12 repelling beads joined by 24 springs into an antiprism over a 6-gon

Classical beads a to l move in three dimensions. Each of the springs ab, ac, ad, al, bc, bk, bl, cd, ce, de, df, ef, eg, fg, fh, gh, gi, hi, hj, ij, ik, jk, jl, kl has the energy r²/2, and each of the 66 pairs of beads adds 1/r, r being their distance. Springs can cross. Enclose the lowest energy E₀.

Bounds are rounded outwards (lower ones down, upper ones up), the best c down, and energies in other dimensions up. Gaps come from the printed bounds.

For any w > 0, 1/r ≥ m(w) − wr²/2 with m = (3/2)w^(1/3), and equality at w = 1/r³. Giving each pair a weight w leaves Σ m(w) plus a quadratic form in the positions, with the matrix Ω = L − L(w), where L is the springs' graph Laplacian and L(w) that of the weights. So Ω ⪰ 0 proves E₀ ≥ Σ m(w).

Equal weights. The degrees are 4, 4, 4, 4, 4, 4, 4, 4, 4, 4, 4, 4, and det(λ − L) = λ(λ − 4)³(λ − 6)⁴(λ² − 6λ + 6)². Its lowest nonzero root, 1.2679, must cover the eigenvalue 12w of L(w), so w = 0.1056 (rounded down) and E₀ ≥ 46.79.

Paths. There are 24, 24, 18 pairs at graph distances D = 1, 2, 3. Try w = c/D³. By Cauchy–Schwarz a pair's r² is at most D times the sum of r² along a shortest path, so it loads each spring there by c/D², shared equally among such paths. The loads, divided by c, are
ad al bc bk ce df eg fh gi hj ik jl: 1 + 3/4 + (7/2)/9 = 2.1389
ab ac bl cd de ef fg gh hi ij jk kl: 1 + 1/4 + 1/9 = 1.3611
Loads up to 1 keep Ω ⪰ 0, so c ≈ 0.4675. The unrounded c gives m ≈ 1.1642, 0.5821, 0.3881 and E₀ ≥ 48.89. Testing Ω directly allows c = 0.6022, for 53.20.

Free weights. E is convex in the Gram matrix of the beads, so its minimum in 11 dimensions is easy to find, and its unrounded distances give the best w, here rounded down.
pairs | D | r | w | m
ab ac bl cd de ef fg gh hi ij jk kl | 1 | 1.055 | 0.85 | 1.42090
ad al bc bk ce df eg fh gi hj ik jl | 1 | 1.401 | 0.363 | 1.07002
ae ak bd bj cf cl dg eh fi gj hk il | 2 | 2.125 | 0.104 | 0.70540
af aj be bi cg ck dh dl ei fj gk hl | 2 | 2.427 | 0.0699 | 0.61790
ag ai bf bh ch cj di dk ej el fk gl | 3 | 2.814 | 0.0448 | 0.53274
ah bg ci dj ek fl | 3 | 2.803 | 0.0454 | 0.53511
Ω has the diagonal 1.091, 1.091, 1.091, 1.091, 1.091, 1.091, 1.091, 1.091, 1.091, 1.091, 1.091, 1.091, and exact elimination finds only the positive pivots 1.09, 1.07, 0.667, 0.641, 0.459, 0.416, 0.267, 0.182, 0.03, 0.01, 0.01. So E₀ ≥ 55.374. Weights of 14 digits (0.01 s) give 55.396143, and with the best of 150 descents in 3D,
55.396143 ≤ E₀ ≤ 55.396144.

Relative to the upper bound, the gap is 16% with equal weights, 12% with paths, 4.0% with the best c and under 0.0001% with free weights. The relaxed optimum spans 3 dimensions (numerically), with Σx² = 11.8, 11.8, 1.76 along its principal axes. The best energies found in 1D (74.8865) and in 2D (56.6988) obey the same bound.